What does it cost to align the spins of Fe¹⁵⁺?

Fe¹⁵⁺ (sodium-like iron) has 11 electrons and a fixed nucleus, with H = Σᵢ(−½∇ᵢ² − 26/rᵢ) + W (continuum, nonrelativistic, atomic units), where W sums 1/rᵢⱼ over 55 pairs. Bound the lowest energy E(S) at total spin S = 1/2, 3/2, 5/2, 7/2, 9/2 and 11/2, and compare it with the ground state's, E₀.

Bounds, including those on the percentage cost of full polarization, are rounded outwards (lower ones down, upper ones up). Gaps and percentages come from the printed numbers.

The Hartree–Fock determinant [Ne] 3s ²S gives E₀ ≤ −1157.5. A multiplet of spin S or more has a component with 11/2 + S electrons up and 11/2 − S down, which fill levels separately. Without W, shell n holds n² of each at −338/n²:

S | up, by shell | down, by shell | Σ 1/(2n²) | E(S) ≥
1/2 | 1 + 4 + 1 | 1 + 4 | 37/18 | −1389.6
3/2 | 1 + 4 + 2 | 1 + 3 | 143/72 | −1342.7
5/2 | 1 + 4 + 3 | 1 + 2 | 23/12 | −1295.7
7/2 | 1 + 4 + 4 | 1 + 1 | 133/72 | −1248.8
9/2 | 1 + 4 + 5 | 1 | 16/9 | −1201.8
11/2 | 1 + 4 + 6 | 0 | 4/3 | −901.4

This already excludes S = 11/2 for the ground state. Smearing the 11 electrons to Gaussians of width s lowers their repulsion, and their difference from a screening charge (charges q shaped like exp(−r²/a²)) has a positive Coulomb energy. Dropping that square gives Onsager's inequality W ≥ Σᵢu(rᵢ) − D, with u(r) = maxₛ[Σq erf(r/√(a² + s²))/r − 1/(√(2π)s)] and D = ΣΣqq′/√(π(a² + a′²)). That leaves independent electrons, whose lowest levels we add up. In −½∇² − 26/r + u with no condition on the spin, (q, a) = (1.8, 0.06), (6.2, 0.19), (2.9, 0.42) gives D ≤ 231.34 and, per electron, the lower bounds 1s² −282.03, 2s² −49.92, 2p⁶ −46.46, 3s −18.51, so E₀ ≥ −961.17 − 231.34 ≥ −1192.6.

Refitting the screening for each S, and taking a determinant of that spin, brackets each excitation energy:

S | determinant | E(S) ≤ | E(S) ≥ | E(S) − E₀
1/2 | [Ne] 3s | −1157.5 | −1192.6 | 0 to 35.1
3/2 | 1s² 2s² 2p⁵ 3s 3p | −1130.1 | −1162.9 | 0 to 62.5
5/2 | 1s² 2s² 2p⁴ 3s 3p² | −1101.8 | −1132.0 | 25.5 to 90.8
7/2 | 1s² 2s² 2p³ 3s 3p³ | −1072.5 | −1099.8 | 57.7 to 120.1
9/2 | 1s² 2s 2p³ 3s 3p³ 3d | −1037.9 | −1062.2 | 95.3 to 154.7
11/2 | 1s 2s 2p³ 3s 3p³ 3d² | −767.4 | −782.9 | 374.6 to 425.2

Here are the certificates for four of these rows. For S = 3/2, (q, a) = (1.8, 0.061), (5.7, 0.19), (3.4, 0.5) and D ≤ 211.25 (the unrounded sum of self-energies near 21.2, 68.2, 9.22 and cross terms near 58.0, 13.7, 40.9). For S = 5/2, (q, a) = (1.9, 0.062), (5, 0.19), (4.1, 0.54) and D ≤ 198.36 (the unrounded sum of self-energies near 23.2, 52.5, 12.4 and cross terms near 53.6, 16.2, 40.4). For S = 9/2, (q, a) = (1.8, 0.063), (3.5, 0.18), (5.6, 0.55) and D ≤ 166.46 (the unrounded sum of self-energies near 20.5, 27.2, 22.7 and cross terms near 37.3, 20.5, 38.2). For S = 11/2, (q, a) = (1.2, 0.082), (3.5, 0.2), (6.2, 0.54) and D ≤ 139.66 (the unrounded sum of self-energies near 7.01, 24.4, 28.4 and cross terms near 21.9, 15.4, 42.5). Lower bounds on the filled levels:

subshell | S = 3/2 | S = 5/2 | S = 9/2 | S = 11/2
1s | 1↑ 1↓ −285.04 | 1↑ 1↓ −286.97 | 1↑ 1↓ −292.79 | 1↑ −301.50
2s | 1↑ 1↓ −51.55 | 1↑ 1↓ −52.71 | 1↑ −55.66 | 1↑ −57.85
2p | 3↑ 2↓ −48.32 | 3↑ 1↓ −49.65 | 3↑ −53.06 | 3↑ −55.90
3s | 1↑ −18.97 | 1↑ −19.23 | 1↑ −20.12 | 1↑ −20.60
3p | 1↑ −17.88 | 2↑ −18.18 | 3↑ −19.17 | 3↑ −19.75
3d | empty | empty | 1↑ −17.67 | 2↑ −18.15

So E(3/2) ≥ −951.63 − 211.25 ≥ −1162.9, E(5/2) ≥ −933.55 − 198.36 ≥ −1132.0, E(9/2) ≥ −895.72 − 166.46 ≥ −1062.2 and E(11/2) ≥ −643.20 − 139.66 ≥ −782.9. As −1132.0 > −1157.5, every ground state of Fe¹⁵⁺ has S ≤ 3/2. S = 3/2 is not excluded: its determinant is 27.4 above the best one, but its gap is 32.8. Between neighbouring rows the bounds prove E(5/2) < E(7/2), E(7/2) < E(9/2) and E(9/2) < E(11/2).

Each gap, split by evaluating the steps in the determinant, against its exchange energy X (uncertified):

S | gap | smearing loss | dropped square | the rest | X | gap/X
1/2 | 35.1 | 16.4 | 18.2 | 0.5 | 41.2 | 0.85
3/2 | 32.8 | 15.4 | 16.8 | 0.6 | 39.3 | 0.83
5/2 | 30.2 | 14.0 | 15.7 | 0.5 | 37.7 | 0.80
7/2 | 27.3 | 12.7 | 14.2 | 0.4 | 36.7 | 0.74
9/2 | 24.3 | 11.3 | 12.6 | 0.4 | 36.6 | 0.66
11/2 | 15.5 | 6.0 | 9.3 | 0.2 | 31.5 | 0.49

From S = 1/2 to 11/2 the antiparallel pairs, which no Fermi hole keeps apart, go from 30 to 0, and the smearing loss from 40% to 19% of X. Full polarization costs between 32.3% and 35.7% of the total binding energy.